Choosing N-representability conditions beyond P, Q and G: 6 electrons in 6 orbitals of AlN at 1.69 Å

AlN, with its nuclei 1.69 Å apart along z. We keep 6 electrons in 6 localized RHF/cc-pVDZ orbitals, and freeze the other 14. Filled in the mean field: 1 = πx(Al–N), 2 = πy(Al–N), 3 = σ(Al–N). Empty: 4 = σ*(Al–N), 5 = πx*(Al–N), 6 = πy*(Al–N).

H = Σ h_pq E_pq + ½ Σ (pq|rs)(E_pq E_rs − δ_qr E_ps), where E_pq = a_p†a_q + b_p†b_q, and a and b annihilate up and down electrons. Our bounds are for this finite model, defined by these rounded integrals, with h_pq = h_qp, (pq|rs) = (qp|rs) = (rs|pq) and all others zero. All energies are in millihartree.
h11 = −2544, h22 = −2544, h33 = −1885, h44 = −2509, h55 = −1585, h66 = −1585, h15 = 343, h26 = 343, h34 = 444
(11|11) = 568, (11|22) = 514, (11|33) = 300, (11|44) = 515, (11|55) = 311, (11|66) = 294, (22|22) = 568, (22|33) = 300, (22|44) = 515, (22|55) = 294, (22|66) = 311, (33|33) = 337, (33|44) = 324, (33|55) = 305, (33|66) = 305, (44|44) = 586, (44|55) = 304, (44|66) = 304, (55|55) = 309, (55|66) = 279, (66|66) = 309
(12|12) = 27, (13|13) = 15, (14|14) = 25, (15|15) = 65, (16|16) = 6, (23|23) = 15, (24|24) = 25, (25|25) = 6, (26|26) = 65, (34|34) = 90, (35|35) = 54, (36|36) = 54, (45|45) = 14, (46|46) = 14, (56|56) = 15
(11|15) = −122, (11|26) = −106, (11|34) = −119, (22|15) = −106, (22|26) = −122, (22|34) = −119, (33|15) = −3, (33|26) = −3, (33|34) = 10, (44|15) = −112, (44|26) = −112, (44|34) = −137, (55|15) = −5, (55|26) = −10, (55|34) = 2, (66|15) = −10, (66|26) = −5, (66|34) = 2
(12|16) = −8, (12|25) = −8, (12|56) = 9, (13|14) = −11, (13|35) = 12, (13|45) = 10, (14|35) = 6, (14|45) = −9, (15|26) = 52, (15|34) = 57, (16|25) = 6, (16|56) = 2, (23|24) = −11, (23|36) = 12, (23|46) = 10, (24|36) = 6, (24|46) = −9, (25|56) = 2, (26|34) = 57, (35|45) = 16, (36|46) = 16

How cheaply can we bound the energy E of the lowest singlet to within 1.5? The variational 2-RDM (two-electron reduced density matrix) lower bound, or bootstrap, is a semidefinite program. Its unknowns are the one- and two-body moments (expectation values), and it minimizes ⟨H⟩ under conditions that the true state meets. The moments that it finds, the minimizer, need not be those of any state. They can be taken real, and averaged over spin rotations and the changes of orbitals' signs that leave H unchanged. We start with the sum rules ⟨N⟩ = 6, ⟨E_pq N⟩ = 6⟨E_pq⟩ and ⟨S²⟩ = 0, and with ⟨O†O⟩ ≥ 0 for every O that removes two electrons (the P condition), adds two (Q) or moves one (G). At each step we try further conditions, going on to larger ones, up to a limit, if none gains much. We shortlist them by their results, and from that list keep the cheapest that meets the target, or else the cheapest that gains at least two thirds as much as the best.

For orbital 1, say, α1 = a1†a1, β1 = b1†b1, α1′ = 1 − α1, n1 = E11, m1 = 2 − n1, S1 is its spin, and z1, s1 and d1 project on zero, single and double occupation. A configuration lists the number of electrons in each orbital. The upper bound comes from a trial state, here the lowest singlet eigenvector, at −8254.09. Its main configurations, with their weights rounded down, are 222000 59.7%, 221100 10.6%, 121110 7.6%, 211101 7.6%, 122010 3.3%, 212001 3.3%. Numbers are computed in floating point unless they are called proved. Proved bounds are rounded outwards. Unproved energies and gains can be off by 1 in their last digit, as we round them so that they add up. Working uses the printed numbers, an expectation value given without working uses the unrounded moments, and a 0 may be a small number rounded.

Step 1. P, Q and G give −8271.19, which leaves a gap of 17.10. We show a few of the moments, rounded, in units of 10⁻³. We mostly pick ones that differ a lot from the trial state's, or that a test below depends on.
moment | meaning | trial state | minimizer
d6 | πy*(Al–N) doubly occupied | 14 | 29
n4 | electrons in σ*(Al–N) | 355 | 430
m1n5 | holes in πx(Al–N) times electrons in πx*(Al–N) | 170 | 233
m3n4 | holes in σ(Al–N) times electrons in σ*(Al–N) | 388 | 452
S1·S4 | spin correlation of πx(Al–N) and σ*(Al–N) | 20 | −2
E43 | an electron from σ(Al–N) to σ*(Al–N) | −401 | −370
E31² | a pair from πx(Al–N) to σ(Al–N) | 34 | 44
Against the trial state, the minimizer changes the terms of H that move no electrons by +5.1. Among the others, it saves most on moving an electron from σ(Al–N) to σ*(Al–N) (−7.7), then two electrons from πx(Al–N) and πy(Al–N) to πx*(Al–N) and πy*(Al–N) (−7.4), then a pair from σ(Al–N) to πx*(Al–N) (−4.0).
With K = n4 + n5 + n6 electrons excited, ⟨K(K − 1)⟩/⟨K⟩ would be 1 for double excitations alone. It is 0.91 in the trial state and 1.20 in the minimizer, whose excitations come in larger bunches.

Erdahl's T1 condition is ⟨O†O + OO†⟩ ≥ 0 for any sum O of products of three annihilators. The three-body terms cancel. T2 is like T1, but for products of a creator followed by two annihilators. The negative eigenvalues of the whole T1 matrix, over spin orbitals, add up to −553 in those units, with most weight on products of the orbitals 345 (8%), 346 (8%), 344 (8%) and 125 (7%). Those of T2 add up to −2561, led by 1†34 (3%), 2†34 (3%), 4†15 (3%) and 4†26 (3%).

To find the numbered tests, we scan thousands of simple inequalities at the minimizer, and pick a few that it breaks, favouring short ones with a large estimated gain. For contrast, we sometimes add one that it meets.

(1) This tests the amplitude for moving a pair from πx(Al–N) to σ(Al–N) with the T1 operators u = a1b1a5 and v = a3b3a5, writing (u,v) for ⟨u†v + vu†⟩.
(u,u) = ⟨α1β1α5 + α1′β1′α5′⟩ = ⟨½ n5 + z1 − ½ m1n5⟩ = ½(173) + 21 − ½(233) = −9, which is already impossible
(v,v) = ⟨α3β3α5 + α3′β3′α5′⟩ = ⟨½ n5 + z3 − ½ m3n5⟩ = ½(173) + 48 − ½(172) = 48.5
(u,v) = ⟨a3†b3†b1a1⟩ = ⟨½ E31²⟩ = ½(44) = 22
For O = 3u − v, (O,O) = 9(−9) + 48.5 − 6(22) = −164.5, which is impossible. The trial state gives 40. Mixing in 164.5/204.5 ≈ 80% of the trial state would repair it, so alone it can close at most that much of the gap.

(2) The spin of πy*(Al–N) can't pair fully with πy(Al–N) and σ*(Al–N) at once. They have spin j ≤ 1, and its product with a spin ½ is at least −(j + 1)/2. So S6·(S2 + S4) ≥ −s6.
⟨s6 + S2·S6 + S4·S6⟩ = 114 + (−70) + (−54) = −10, which is impossible. The trial state gives 15.2.

(3) An odd number of electrons in πx*(Al–N) and πy*(Al–N) leaves a net spin. With Y = 2 m3 − 2 n4 − n5 − n6 + 1 and T = S5 − S6, Y + 2Tz is odd, so its square is at least 1, and averaging over rotations gives 3Y² + 4T² ≥ 3.
⟨Y²⟩ = ⟨1 + 8 m3 − n5 − n6 + 8 z3 + 8 d4 + 2 d5 + 2 d6 − 8 m3n4 − 4 m3n5 − 4 m3n6 + 4 n4n5 + 4 n4n6 + 2 n5n6⟩ = 1000 + 8(353) − 173 − 173 + 8(48) + 8(43) + 2(29) + 2(29) − 8(452) − 4(172) − 4(172) + 4(146) + 4(146) + 2(71) = 640
⟨T²⟩ = ⟨¾ s5 + ¾ s6 − 2 S5·S6⟩ = ¾(114) + ¾(114) − 2(1) = 169
⟨3Y² + 4T² − 3⟩ = 3(640) + 4(169) − 3000 = −404, which is impossible. The trial state gives 615. So alone it can close at most 404/1019 ≈ 40% of the gap.

(4) An orbital that is empty or doubly occupied acts as a spin ½ (Anderson's pseudospin), which adding a pair flips. W = ¼[(n4 − 1)(n5 − 1) + (E45² + E54²)] is a product of the pseudospins of σ*(Al–N) and πx*(Al–N). It is ¼ or −¾ if neither is singly occupied, and otherwise 0. So W ≤ ¼(1 − s4).
⟨¼(1 − s4) − W⟩ = ⟨¼ n5 + ½ d4 − ¼ n4n5 − ½ E54²⟩ = ¼(173) + ½(43) − ¼(146) − ½(42) = 7.25, so it holds. The trial state gives 19.

T2′ extends T2 by letting each of its two squares add its own single annihilators, on any of the same orbitals, to O. Braces limit O to some orbitals. Three sets in braces give the orbitals for each of O's three factors. Doublet or quartet limits O to that spin. We can ask that a few orbitals have a positive reduced density matrix, with only the electron numbers and spins that the other orbitals can complete. Its higher moments are new unknowns, shared with any other condition on those orbitals.
A condition's cost is its number of Lagrange multipliers: one for an equation or inequality, and r(r + 1)/2 for each spin block with r rows, which makes 2034 for P, Q and G. Its least eigenvalue is that of its matrix at the current minimizer, in the moments' units, with a row for each distinct product of operators. Its gain is the rise in the bound when we add it and solve again. A density matrix has a row for each allowed state. Higher moments are chosen to make the least eigenvalue as large as possible, even where kept conditions share them.
To search for good orbitals for a type of condition, we estimate the gains of many choices, solve with up to three of the most promising, and list the best. Other candidates may just take the orbitals of a numbered test. In all we solve with 30 conditions, and list 12. From a long list like this one we also drop some at random, but never the best of all.
condition | cost | least eigenvalue | gain
(3) alone | 1 | – | 0.10
(4) alone | 1 | – | 0.00
(1) alone | 1 | – | 0.21
T1 on {1,3,5} | 37 | −20 | 0.44
(2) for every choice of orbitals | 60 | – | 0.14
T2′ on {1,2} | 81 | 15 | 0.00
density matrices of {1,3,5} and {1,5,6} | 210 | −1.3 | 1.60
quartet T1 | 210 | −4.0 | 0.85
T1 on {1,3,4,5} | 220 | −27 | 1.90
T2′ on {1,3,5}†{3,4}{3,4,5} | 573 | −21 | 1.03
T1 on {1,3,4,5,6} | 875 | −30 | 3.17
T2 on {1,2,3,6}†{1,4}{1,3,4,5} | 1386 | −20 | 1.28
We keep T1 on {1,3,4,5,6}, and the gap falls to 13.93.

Step 2.
moment | meaning | trial state | minimizer
m2 | holes in πy(Al–N) | 161 | 210
n4 | electrons in σ*(Al–N) | 355 | 415
m2n6 | holes in πy(Al–N) times electrons in πy*(Al–N) | 170 | 224
E32² | a pair from πy(Al–N) to σ(Al–N) | 34 | 70
E62E43 | electrons from πy(Al–N) to πy*(Al–N) and from σ(Al–N) to σ*(Al–N) | −405 | −462
⟨K(K − 1)⟩/⟨K⟩ is 1.16, against 0.91 in the trial state.

The negative eigenvalues of T1 add up to −319, led by 126 (12%), 345 (10%), 226 (8%) and 344 (7%). Those of T2 add up to −1527, led by 4†26 (5%), 2†34 (5%), 3†26 (3%) and 4†36 (3%).

(5) This tests the amplitude for moving a pair from πy(Al–N) to σ(Al–N) with the T1 operators u = a2b2a6, v = a3b3a6 and w = a2a3b3.
(u,u) = ⟨α2β2α6 + α2′β2′α6′⟩ = ⟨½ n6 + z2 − ½ m2n6⟩ = ½(173) + 36 − ½(224) = 10.5
(v,v) = ⟨α3β3α6 + α3′β3′α6′⟩ = ⟨½ n6 + z3 − ½ m3n6⟩ = ½(173) + 44 − ½(164) = 48.5
(w,w) = ⟨α2α3β3 + α2′α3′β3′⟩ = ⟨1 − ½ m2 − m3 + z3 + ½ m2m3⟩ = 1000 − ½(210) − 342 + 44 + ½(157) = 675.5
(u,v) = ⟨a3†b3†b2a2⟩ = ⟨½ E32²⟩ = ½(70) = 35
(u,w) = ⟨−a6†b2†b3a3⟩ = ⟨−½ E23E63⟩ = −½(15) = −7.5
(v,w) = ⟨a6†a2 − a6†a2α3′ − a6†a2β3′⟩ = ⟨½ E62 − ½ E62m3⟩ = ½(268) − ½(102) = 83
For O = 10u − 7v + w, (O,O) = 100(10.5) + 49(48.5) + 675.5 − 140(35) + 20(−7.5) − 14(83) = −2110, which is impossible. The trial state gives 641. So alone it can close at most 2110/2751 ≈ 77% of the gap.

Three-positivity is ⟨O†O⟩ ≥ 0 for every O with terms of degree one and three, with the three-body moments as new unknowns. The Brillouin conditions are ⟨[H, E_pq]⟩ = 0, which holds in any eigenstate.
We solve with 11 conditions, and list 8.
condition | cost | least eigenvalue | gain
(5) alone | 1 | – | 0.36
Brillouin conditions | 15 | – | 0.00
density matrix of {2,3,6} | 105 | −1.1 | 0.87
quartet T1 | 210 | −2.4 | 0.19
density matrices of {2,3,4}, {2,3,6} and {2,4,6} | 315 | −1.4 | 1.01
three-positivity on {2,3,6} | 1094 | −8.9 | 0.74
T2 on {2,3,4,6}†{2,6}{2,3,4,6} | 1386 | −19 | 0.97
T1 on {2,3,4}{2,3,4,6}{1,3,4,5,6} | 1411 | −21 | 2.62
We keep T1 on {2,3,4}{2,3,4,6}{1,3,4,5,6}, and the gap falls to 11.31.

Step 3. The unit is now 10⁻⁴.
moment | meaning | trial state | minimizer
m1 | holes in πx(Al–N) | 1610 | 2033
m2 | holes in πy(Al–N) | 1610 | 1987
n4 | electrons in σ*(Al–N) | 3549 | 4062
E51E43 | electrons from πx(Al–N) to πx*(Al–N) and from σ(Al–N) to σ*(Al–N) | −4051 | −4468
E62E43 | electrons from πy(Al–N) to πy*(Al–N) and from σ(Al–N) to σ*(Al–N) | −4051 | −4504
⟨K(K − 1)⟩/⟨K⟩ is 1.11, against 0.91 in the trial state.

The negative eigenvalues of T1 add up to −724, led by 115 (8%), 336 (8%), 226 (7%) and 335 (6%). Those of T2 add up to −4498, led by 3†34 (4%), 6†26 (4%), 5†15 (3%) and 6†36 (3%).

(6) X = m1 − n5, or 2 less the electrons in πx(Al–N) and πx*(Al–N), takes integer values, so X² ≥ X.
⟨X⟩ = ⟨m1 − n5⟩ = 2033 − 1709 = 324
⟨X²⟩ = ⟨m1 + n5 + 2 z1 + 2 d5 − 2 m1n5⟩ = 2033 + 1709 + 2(251) + 2(196) − 2(2087) = 462
⟨½X(X − 1)⟩ = ½(462) − ½(324) = 69, so it holds. The trial state gives 154.

We solve with 14 conditions, and list 11.
condition | cost | least eigenvalue | gain
(6) alone | 1 | – | 0.00
Brillouin conditions | 15 | – | 0.01
quartet T1 | 210 | 0.02 | 0.00
density matrices of {1,2,3}, {1,2,4} and {1,2,5} | 315 | 0.55 | 0.00
T1 on {1,2,3}{1,2,3}{2,3,5,6} | 379 | −40 | 0.07
density matrix of {3,4,5,6} | 860 | −3.2 | 3.05
doublet T2 on {2,3,4,6}†{2,6}{2,3,4,6} | 1176 | −17 | 0.03
T2 on {1,3,5}†{3,4,5}{1,3,4,5} | 1206 | −6.4 | 0.01
density matrices of {1,2,3,4} and {3,4,5,6} | 1720 | −3.2 | 3.05
all of T1 | 2695 | −86 | 1.57
T2′ on {1,2,3,5,6}†{3,4}{3,4,5,6} | 2953 | −126 | 1.82
We keep the density matrix of {3,4,5,6}, and the gap falls to 8.26.

Step 4.
moment | meaning | trial state | minimizer
m1 | holes in πx(Al–N) | 1610 | 1885
m2 | holes in πy(Al–N) | 1610 | 1888
m1n5 | holes in πx(Al–N) times electrons in πx*(Al–N) | 1703 | 1923
m2n6 | holes in πy(Al–N) times electrons in πy*(Al–N) | 1703 | 1931
E62E43 | electrons from πy(Al–N) to πy*(Al–N) and from σ(Al–N) to σ*(Al–N) | −4051 | −4555
Against the trial state, the minimizer changes the terms of H that move no electrons by +9.5. Among the others, it saves most on moving two electrons from πy(Al–N) and σ(Al–N) to σ*(Al–N) and πy*(Al–N) (−5.3), then two electrons from πx(Al–N) and πy(Al–N) to πx*(Al–N) and πy*(Al–N) (−4.5), then an electron from πy(Al–N) to πy*(Al–N) (−4.1).

The negative eigenvalues of T1 add up to −877, led by 246 (8%), 236 (8%), 145 (7%) and 336 (7%). Those of T2 add up to −3464, led by 6†26 (3%), 5†26 (3%), 3†34 (3%) and 6†15 (3%).

(7) This tests the amplitude for moving two electrons from πx(Al–N) and πx*(Al–N) to πy(Al–N) and πy*(Al–N) with the T1 operators u = a1a3a5 and v = a2a3a6.
(u,u) = ⟨α1α3α5 + α1′α3′α5′⟩ = ⟨½ n5 + ¼ m1m3 − ¼ m1n5 − ¼ m3n5 + ⅓ S1·S3 + ⅓ S1·S5 + ⅓ S3·S5⟩ = ½(1685) + ¼(1111) − ¼(1923) − ¼(1238) + ⅓(−418) + ⅓(−782) + ⅓(210) = 0
(v,v) = ⟨α2α3α6 + α2′α3′α6′⟩ = ⟨½ n6 + ¼ m2m3 − ¼ m2n6 − ¼ m3n6 + ⅓ S2·S3 + ⅓ S2·S6 + ⅓ S3·S6⟩ = ½(1678) + ¼(1153) − ¼(1931) − ¼(1255) + ⅓(−389) + ⅓(−819) + ⅓(216) ≈ 0.1
(u,v) = ⟨a2†a6†a5a1⟩ = ⟨⅙ E21E65 − ⅙ E61E25⟩ = ⅙(−135) − ⅙(24) = −26.5
For O = u + v, (O,O) = 0 + 0.1 + 2(−26.5) ≈ −53, which is impossible. The trial state gives 16.2. So alone it can close at most 53/69.2 ≈ 77% of the gap.

We solve with 17 conditions, and list 12.
condition | cost | least eigenvalue | gain
(7) alone | 1 | – | 0.30
Brillouin conditions | 15 | – | 0.01
T1 on {3}{1,2}{5,6} | 46 | −26 | 0.31
quartet T1 | 210 | −26 | 0.31
three-positivity on {1,2,3} | 1094 | 31 | 0.00
density matrices of {1,2,5,6} and {2,3,4,6} | 1720 | −2.2 | 1.84
density matrices of {1,2,3,4} and {3,4,5,6} | 1720 | 0 | 0.00
all of T1 | 2695 | −94 | 1.26
T2′ on {2,3,4,6} | 2928 | −27 | 0.08
T2′ on {2,3,4,5,6}†{2,3}{1,2,3,4,5,6} | 7363 | −110 | 1.12
three-positivity on {2,3,4,5,6} | 21330 | −50 | 1.78
T2′ on {2,3,4,5,6}†{1,2,3,4,5,6}{1,2,3,4,5,6} | 21378 | −179 | 4.49
The last addition has raised the gain of quartet T1 from 0.00 to 0.31. We keep T2′ on {2,3,4,5,6}†{1,2,3,4,5,6}{1,2,3,4,5,6}, and the gap falls to 3.77.

We stop here, as the conditions have grown too costly.

These four additions cost 24524, and fall short of the target. Leaving out each addition in turn would lose 0.00, 0.00, 0.06 and 4.49. For comparison, P, Q and G would leave 9.74 with all of T1 at a cost of 2695, or 3.07 with all of T2′ at a cost of 30201.

For the conditions that we kept, the Lagrange multipliers write H as a constant plus terms with nonnegative expectation values (a sum-of-squares certificate, too long to print). Rounding them and the trial state, checking in exact arithmetic and rounding the result outwards proves −8257.86 ≤ E ≤ −8254.08.
Evaluating the certificate in the trial state shows where the remaining gap is, rounded so as to add up: 0.16 in P, 0.05 in Q, 1.80 in G, 0.14 in the density matrix of {3,4,5,6} and 1.62 in T2′ on {2,3,4,5,6}†{1,2,3,4,5,6}{1,2,3,4,5,6}. The other conditions have under 0.01 each.